Bounds from concavity in the Hubbard model on a chain with triangles, four-rings and five sites per cell at n = 1

Spin-½ electrons move on an infinite one-dimensional lattice with sites A, B, C, D and E in each cell. Each cell's bonds, with the far end's cell offset in brackets, are of four types:
  α: A–B, B–E
  β: A–C, A–D, C–E, D–E
  γ: A–E
  δ: A–B(1), B–E(1)
Coordination numbers are 5 for A and E, 4 for B, and 2 for C and D.

  H = −Σ_bonds t T_ij + Σ_sites U d_i,

with T_ij = Σ_σ (c†_iσ c_jσ + h.c.), n_i = n_i↑ + n_i↓ and d_i = n_i↑ n_i↓. Here t = 1 and U = 4. There is n = 1 electron per site, and e is the ground-state energy per site. What do energy bounds at other values of U prove about w = ⟨∂H/∂U⟩ per site, in any ground state at U = 4?

Bounds on e and w are rounded outwards (lower ones down, upper ones up). Gaps come from the printed numbers.

Here w = 0.4⟨d_i on A and E⟩ + 0.2⟨d_i on B⟩ + 0.4⟨d_i on C and D⟩, averaged over equivalent terms. The ground state at U = 4 is a trial state at any other U, so e(U) ≤ e(4) + (U − 4)w. A lower bound at a larger U therefore limits w from below, and one at a smaller U from above.

Lower bounds come from Anderson's argument. In a symmetry-averaged state equivalent terms have equal means, so one cell of H − μ Σ n_i has the same mean as any cluster operator h with the same total coefficient for each type of term. That mean is at least the lowest level of h over all particle numbers, or the sum of these if several clusters share h. The equivalent sites are A ~ E and C ~ D. The coefficients are optimized on the sites A0 B0 C0 E0 (I) and A0 C0 E0 B1 (II), and then on A0 B0 A1 B1 C1 D1 E1 B2, there with T_ij and S_i·S_j allowed on further pairs (S_i the spin at i), in 9 s a point. Sites are named by position, so B1 is site B of cell 1. Upper bounds are from matrix-product states of bond dimension up to 56. The gap between the two is given relative to the energy that the upper bound gains over uncorrelated sites, filled at random so as to minimize just the on-site terms. These have energy 0.

At U = 4, with sites numbered from 1 as listed, the coefficients on four sites, at μ = 2.33, round to
  h on I = −2(T_12 + T_24)/2 − 2.48(T_13 + T_34)/2 − 0.52 T_14 + 2.48 d_2 + 6.36 d_3 − 1.04(n_1 + n_4)/2 − 1.96 n_2 − 3.78 n_3.
  h on II = −1.38 T_12 − 0.14 T_23 − 0.48 T_13 − 2 T_14 + 8.04 d_1 − 0.04 d_3 + 1.52 d_4 + 1.64 d_2 − 3.61 n_1 − 0.01 n_3 − 0.37 n_4 − 0.88 n_2.
With 0, 1, 2, … electrons the lowest levels are about 0.00, −4.79, −8.39, −9.993, −9.993, −9.993, −9.990, −8.12, −4.72 on I; 0.00, −4.99, −7.44, −7.849, −7.849, −7.851, −7.22, −4.30, 1.42 on II. The proved minima give e ≥ [−9.9929 − 7.8510 + 2.33 × 5]/5 ≥ −1.239.

At U = 8, the coefficients on four sites, at μ = 4.26, round to
  h on I = −2(T_12 + T_24)/2 − 2.08(T_13 + T_34)/2 − 0.55 T_14 + 7.02 d_2 + 10.27 d_3 − 1.09(n_1 + n_4)/2 − 4.54 n_2 − 5.9 n_3.
  h on II = −1.66 T_12 − 0.26 T_23 − 0.45 T_13 − 2 T_14 + 16.05 d_1 − 0.05 d_3 + 0.98 d_4 + 5.73 d_2 − 7.41 n_1 − 0.02 n_3 + 0.28 n_4 − 2.62 n_2.
The levels are about 0.00, −6.41, −11.53, −13.639, −13.642, −13.637, −13.632, −10.57, −5.77 on I; 0.00, −8.38, −11.70, −11.923, −11.930, −11.934, −10.32, −6.39, 3.17 on II. The proved minima give e ≥ [−13.6425 − 11.9340 + 4.26 × 5]/5 ≥ −0.856. A separate certificate, not shown, has less rounded coefficients, and its own minima over all particle numbers give −0.853.

The table's other lower bounds, including all those on 8 sites, come from separate certificates that are not shown. Unless stated otherwise, what follows uses the better lower bound in each row.
U | lower bound, 4 sites | lower bound, 8 sites | upper bound | gap
0 | −1.956 | −1.522 | – | –
1 | −1.730 | −1.309 | – | –
2 | −1.539 | −1.126 | −1.008 | 12%
3 | −1.377 | −0.970 | – | –
4 | −1.239 | −0.839 | −0.715 | 17%
6 | −1.019 | −0.644 | – | –
8 | −0.853 | −0.513 | −0.435 | 18%
12 | −0.630 | −0.357 | – | –
16 | −0.492 | −0.271 | – | –

The chords from U = 4 are:
  to 0: w ≤ (−0.715 + 1.522)/4 ≤ 0.202
  to 1: w ≤ (−0.715 + 1.309)/3 ≤ 0.198
  to 2: w ≤ (−0.715 + 1.126)/2 ≤ 0.206
  to 3: w ≤ (−0.715 + 0.970) ≤ 0.255
  to 6: w ≥ (−0.644 + 0.715)/2 ≥ 0.035
  to 8: w ≥ (−0.513 + 0.715)/4 ≥ 0.050
  to 12: w ≥ (−0.357 + 0.715)/8 ≥ 0.044
  to 16: w ≥ (−0.271 + 0.715)/12 ≥ 0.037
So 0.050 ≤ w ≤ 0.198, from U = 8 and 1. The trial state has 0.107 (uncertified). With four sites the range is 0.018 to 0.311. The short chord to 6 is not the best, and over so small a step the gap 0.124 amounts to 0.062 in w.

At U = 2 the best chords go to 6 and 0: w ≥ (−0.644 + 1.008)/4 ≥ 0.091 and w ≤ (−1.008 + 1.522)/2 ≤ 0.257, against 0.183 in the trial state.
At U = 8 the best chords go to 16 and 4: w ≥ (−0.271 + 0.435)/8 ≥ 0.020 and w ≤ (−0.435 + 0.839)/4 ≤ 0.101, against 0.044 in the trial state.
These two ranges overlap, so they do not prove that w changes at all. Concavity also fills in the table: e(5) is at least the average of −0.839 and −0.644, so at least −0.742, and at most −0.715 + 1 × (0.198) ≤ −0.517.